Four electrons in a triple well, in one dimension

Four electrons (ħ = m = 1) move in the continuum on the whole line, in the potential v(x) = −6.5 exp(−(x + 2.5)²) − 7 exp(−x²) − 6.5 exp(−(x − 2.5)²). They have the softened Coulomb repulsion w(r) = 1/√(r² + 1). E is the lowest singlet, and E′ the lowest triplet.

Bounds, including those on v and orbital energies, are rounded outwards (lower ones down, upper ones up). Gaps come from the printed numbers.

Cutting the line at ±7 with Neumann conditions can only lower E, and v ≥ −0.001 outside. With one, two, three or four electrons out there, their repulsion dropped and the rest bounded as below, the energy is at least −14.409 − 0.001 = −14.410, −10.109 − 2 × 0.001 = −10.111, −5.445 − 3 × 0.001 = −5.448 or −4 × 0.001 = −0.004. So a lower bound for |x| < 7 holds on the whole line, up to −14.410.

Inside the cuts, orbitals 1 to 6 have energies of at least −5.445, −4.961, −4.941, −3.021, −2.394, −1.884. Dropping w gives E ≥ −2 × 5.445 − 2 × 4.961 = −20.812.

A preliminary trial state gives E ≤ −18.15. Bazley's inequality w ≥ P[P(w + c)⁻¹P]⁻¹P − c holds for any projection P and shift c > 0. If P keeps the orbital products with energy under the cutoff −18.15 + 6c, all others stay at or above −18.15, and a finite matrix gives the bound. Projected singly, the pairs in the orbitals (1,1,2,2), even or odd under exchange, would trade means for harmonic means:
pair | number | ⟨w⟩ | 1/⟨1/(w + 0.2)⟩ − 0.2
(1,1) even | 1 | 0.860 | 0.830
(1,2) odd | 3 | 0.400 − 0.010 ≈ 0.390 | 0.375
(1,2) even | 1 | 0.400 + 0.010 ≈ 0.410 | 0.390
(2,2) even | 1 | 0.541 | 0.383
First order is about −20.812 + 0.860 + 3 × 0.390 + 0.410 + 0.541 ≈ −17.831. The cutoff −16.95 keeps 28 singlets and gives −18.170. The best trial state's main configurations in the first eight orbitals have these uncertified weights.
orbitals | energy | in that matrix's lowest state | in the best trial state
(1,1,2,2) | −2 × 5.445 − 2 × 4.961 = −20.812 | 0.5533 | 0.5524
(1,1,3,3) | −2 × 5.445 − 2 × 4.941 = −20.772 | 0.4294 | 0.4295
(1,2,2,3) | −5.445 − 2 × 4.961 − 4.941 = −20.308 | 0.0101 | 0.0103
(1,1,2,4) | −2 × 5.445 − 4.961 − 3.021 = −18.872 | 0.0036 | 0.0036
(1,1,3,5) | −2 × 5.445 − 4.941 − 2.394 = −18.225 | 0.0026 | 0.0027
(1,1,2,6) | −2 × 5.445 − 4.961 − 1.884 = −17.735 | 0.0009 | 0.0009
all others | – | 0.0001 | 0.0006

Rayleigh–Ritz with walls at ±7 gives upper bounds, and gaps are relative to w's effect, 2.66.
c | cutoff | Neumann states | lower | upper | gap | time
0.2 | −16.95 | 28 | −18.170 | −18.154 | 0.60% | 0.16 s
0.5 | −15.15 | 79 | −18.1608 | −18.1561 | 0.18% | 0.20 s
1 | −12.15 | 276 | −18.15748 | −18.15666 | 0.031% | 0.38 s
1.5 | −9.15 | 754 | −18.15696 | −18.15674 | 0.0083% | 1.2 s
So −18.15696 ≤ E ≤ −18.15674. Removing electrons in turn (the least spin is lowest, by Lieb–Mattis) leaves three electrons in [−14.40818, −14.40814], costing 3.74856 to 3.74882, then two electrons in [−10.10892, −10.10891], costing 4.29922 to 4.29927, then one electron in [−5.44500, −5.44499], costing 4.66391 to 4.66393.

The same method encloses the other states.
state | bound without w (inside the cuts) | main orbitals and weight | lower | upper | minus E
lowest triplet | −20.792 | (1,1,2,3), 99% | −18.15493 | −18.15470 | [0.00181, 0.00226]
lowest quintet | −18.368 | (1,2,3,4), 99% | −15.923022 | −15.922922 | [2.233718, 2.234038]
The ratio of the quintet's excitation energy to the triplet's lies in [988.3, 1234.3].

Other repulsions give:
w | E | E′ − E
0.1/√(r² + 1) | [−20.53146, −20.53144] | [0.00611, 0.00615]
0.25/√(r² + 1) | [−20.13075, −20.13070] | [0.00302, 0.00312]
0.5/√(r² + 1) | [−19.46934, −19.46922] | [0.00195, 0.00219]
1.5/√(r² + 1) | [−16.85765, −16.85676] | [0.00203, 0.00386]